The transverse-field Ising model on an octagonal prism, at Γ = 0.5

With Pauli matrices on 16 sites, H = C − Γ Σ Xᵢ and C = Σ J ZᵢZⱼ over 24 bonds:
J = 1 on the path 1–2–…–8, the path 9–10–…–16, 1–8, 1–9, 2–10, 3–11, 4–12, 5–13, 6–14, 7–15, 8–16, 9–16
Bound the lowest energy E₀.

Bounds are rounded outwards (lower ones down, upper ones up), and the values g(b) are rounded down before they are summed. Errors come from the printed bounds.

C is least, −24, in 2 configurations, such as {2,4,6,8,9,11,13,15} down. So −24 − 16×0.5 = −32 ≤ E₀ ≤ −24. Give each site half of its bonds' energy, of size at most ½Σ|J|. Xᵢ anticommutes with that, so E₀ ≥ −16×√(0.5² + 1.5²) ≥ −25.299.

No off-diagonal element is positive, so E₀ ≥ min Hψ/ψ over configurations, for any ψ > 0 (Barta). Take ψ = r^(C/2) with r = 0.546. If flipping site i raises C by 2bᵢ, then Hψ/ψ = Σ g(bᵢ) with g(b) = −b/2 − 0.5×0.546ᵇ, which is at least −1.582 at b = 3, −0.773 at 1, −0.416 at −1, −1.572 at −3. The worst configuration at 7 of the 21 values of C:
C | configurations | down spins of the worst | Hψ/ψ
−24 | 2 | {2,4,6,8,9,11,13,15} | 16g(3) ≥ −25.312
−18 | 32 | {2,4,6,8,9,11,13} | 12g(3) + 3g(1) + g(−3) ≥ −22.875
−16 | 88 | {2,4,6,7,8,9,11,13} | 10g(3) + 4g(1) + 2g(−1) ≥ −19.744
−6 | 4928 | {2,4,8,9,11} | 8g(3) + 2g(1) + 2g(−1) + 4g(−3) ≥ −21.322
0 | 11,312 | {2,4,9,11} | 6g(3) + 2g(1) + 2g(−1) + 6g(−3) ≥ −21.302
8 | 2702 | {1,3,9,10} | 2g(3) + 3g(1) + 4g(−1) + 7g(−3) ≥ −18.151
24 | 2 | {} | 16g(−3) ≥ −25.152
The other 14 values of C give at least −21.694, so Barta's bound is E₀ ≥ −25.312.

The eigenvector certifies −24.66901 ≤ E₀ ≤ −24.66900. It has mean X ≈ 0.17, and weight ≈ 0.89 on the 2 minima of C. Optimized Barta and Rayleigh bounds, with sizes counted after symmetry, and errors from that upper end relative to the 0.669 that it gains below −24:
  log ψ ∝ C (1 parameter, 0.1 s): −25.299 (94%) and −24.455 (32%)
  a weight per bond (2 parameters): −25.299 (94%) and −24.471 (30%)
  + ZᵢZⱼ at distance 2 (4 parameters, 0.1 s): −24.727 (8.7%) and −24.638 (4.6%)
  + all ZᵢZⱼ (9 parameters, 0.1 s): −24.691 (3.3%) and −24.6610 (1.2%)
  + any function of each bᵢ (10 parameters, 0.2 s): −24.6737 (0.70%) and −24.6666 (0.36%)
Minimizing ⟨H⟩ subject only to ⟨O†O⟩ ≥ 0 needs no enumeration. It gives −24.770 (15%; 28 moments) with O spanned by 1 and single Paulis, −24.770 (15%; 53 moments) with bond ZZ too and −24.6705 (0.22%; 306 moments, 1 s) with all bond strings.

The two simple lower bounds at other fields, each retuned:
Γ | anticommutation ≥ | r | Barta ≥ | E₀ ≤
0.25 | −24.34 | 0.44 | −24.35 | −24.16
1 | −28.85 | 0.6715 | −28.85 | −26.70
3 | −53.67 | 0.8518 | −53.67 | −50.15
10 | −161.79 | 0.9514 | −161.80 | −160.60